19 particles with the Coulomb repulsion 1/r in a periodic 3D cell

19 identical classical particles lie in a periodic cell of volume 19, which is a right prism over a 60° rhombus, with c/a = √(8/3). They and their images interact by v(r) = 1/r, in a uniform neutralizing background. Enclose e₀, the least value of the energy per particle e.

Bounds, including those on the frustration, are rounded outwards (lower ones down, upper ones up). Gaps come from the printed bounds.

The edges are 2.377, 2.377, 3.882, and the wave exp(2πik·x) with indices (n₁ n₂ n₃) has k² = q/135.635, where q = 32n₁² + 32n₂² + 9n₃² − 32n₁n₂. Take Ewald's split v = s + w with s = erfc(√π r)/r, and let a hat denote the Fourier transform. Then e = b + ½ Σ s(r) + ½ Σ m ŵ(k). The first sum is over a particle's partners and images, averaged over particles, and the second over k ≠ 0, with m = |Σ exp(2πik·x)|²/361. The constant is b = [−ŝ(0) − w(0)]/2 = −1.5. Both sums are nonnegative, and a particle's own images give 3.20×10⁻⁹, so e₀ ≥ −1.5000.

A Bravais lattice fits if its reciprocal basis has integer indices with determinant ±19. The best found are:
basis | q | first three r (partners) | ½ Σ s | ½ Σ m ŵ | e, at most
(1 −1 −2) (2 2 1) (1 0 4) | 132, 137, 176 | 0.983 (2), 1.029 (2), 1.11 (2) | 0.03403 | 0.03841 | −1.4275
(1 2 −1) (1 0 4) (1 −1 −3) | 105, 176, 177 | 0.966 (2), 0.993 (2), 1.074 (2) | 0.03891 | 0.04870 | −1.4123
(1 0 3) (2 2 −1) (1 −1 −3) | 113, 137, 177 | 0.917 (2), 1.014 (2), 1.131 (2) | 0.04174 | 0.04792 | −1.4103
(1 0 3) (1 −1 −2) (2 2 −3) | 113, 132, 209 | 0.899 (2), 1.074 (2), 1.154 (2) | 0.04223 | 0.04851 | −1.4092
The best of 304 numerical descents is lower by 0.0037. A particle's nearest partners average 6.11 at 0.99–1.09, 1.05 at 1.11–1.14, 0.84 at 1.15–1.17, 0.21 at 1.20–1.21, 0.11 at 1.22 and 0.84 at 1.24–1.26, and its verified energy gives e₀ ≤ −1.4312.

Following Delsarte and Yudin, move a function g(x) = Σ g_k cos(2πk·x)/19 from the first sum to the second. Both stay nonnegative if g lies below s summed over images and g_k ≥ −ŵ(k), and the bound rises by [g₀ − g(0)]/2. Linear programs find g, and Taylor bounds on boxes prove the inequality. Gaps are relative to the 0.0688 between b and the upper bound. Unused waves have g_k = 0, so their ½ Σ m ŵ is dropped, which is listed for the best trial on the same scale. The relaxed (dual) optimum can give an unused wave an impossible m ≤ −0.002, and the first with k² < 5.5 is named.
q up to | waves | lower bound | gap | dropped | violated | seconds
41 | 22 | −1.4901 | 86% | 53% | m(1 1 2) = −0.29 | 0.3
96 | 42 | −1.4799 | 71% | 51% | m(2 1 1) = −0.23 | 0.4
164 | 110 | −1.4581 | 39% | 13% | m(2 1 4) = −0.013 | 0.5
324 | 312 | −1.4415 | 15% | under 0.1% | m(2 2 5) = −0.033 | 0.6
497 | 572 | −1.4408 | 14% | under 0.1% | m(3 3 5) = −0.041 | 2.4
656 | 844 | −1.4407 | 14% | under 0.1% | m(2 2 8) = −0.18 | 3.0
So −1.4407 ≤ e₀ ≤ −1.4312.

Some waves of the best certificate, with m averaged over those related by symmetry (uncertified; 0 means zero within the solvers' tolerance):
indices | number | q | k | ŵ | ŵ + g_k | m, relaxed | m, trial
(0 0 1) | 2 | 9 | 0.258 | 3.89 | 3.94 | 0 | 2×10⁻⁶
(1 1 0) | 6 | 32 | 0.486 | 0.643 | 0.646 | 0 | 2×10⁻⁵
(0 0 2) | 2 | 36 | 0.515 | 0.521 | 0.527 | 0 | 1×10⁻⁵
(1 1 1) | 12 | 41 | 0.550 | 0.407 | 0.402 | 0 | 7×10⁻⁵
(1 1 2) | 12 | 68 | 0.708 | 0.131 | 0.116 | 0 | 0.0002
(0 0 3) | 2 | 81 | 0.773 | 0.0816 | 0.0694 | 0 | 6×10⁻⁵
(2 1 0) | 6 | 96 | 0.841 | 0.0487 | 0.0271 | 0 | 0.011
(2 1 1) | 12 | 105 | 0.880 | 0.0361 | 0.0171 | 0 | 0.0057
(1 1 3) | 12 | 113 | 0.913 | 0.0279 | 0.0140 | 0 | 0.0014
(2 2 0) | 6 | 128 | 0.971 | 0.0174 | 0.00058 | 0 | 0.022
(2 1 2) | 12 | 132 | 0.987 | 0.0154 | 0.0016 | 0 | 0.11
(2 2 1) | 12 | 137 | 1.005 | 0.0132 | 0 | 0.16 | 0.083
(0 0 4) | 2 | 144 | 1.030 | 0.0107 | 0 | 0.0067 | 0.0027
(2 2 2) | 12 | 164 | 1.100 | 0.00590 | 0 | 0.19 | 0.19
(1 1 4) | 12 | 176 | 1.139 | 0.00416 | 0 | 0.18 | 0.20
(2 1 3) | 12 | 177 | 1.142 | 0.00404 | 0 | 0.20 | 0.044
(2 2 3) | 12 | 209 | 1.241 | 0.00163 | 0 | 0.15 | 0.13
(3 2 0) | 12 | 224 | 1.285 | 0.00108 | 0 | 0.18 | 0.047
(0 0 5) | 2 | 225 | 1.288 | 0.00105 | 0 | 0.20 | 0.0012
(3 2 1) | 24 | 233 | 1.311 | 0.000840 | 0 | 0.027 | 0.085
Over all waves, and from unrounded values, the trial's ½ Σ (ŵ + g_k) m is 46% of the gap, with 11% from (2 1 2), and its pairs' s − g is the rest.

The infinite bcc crystal has e = −1.44423. This cell provably frustrates it, by between 0.0035 and 0.014 per particle.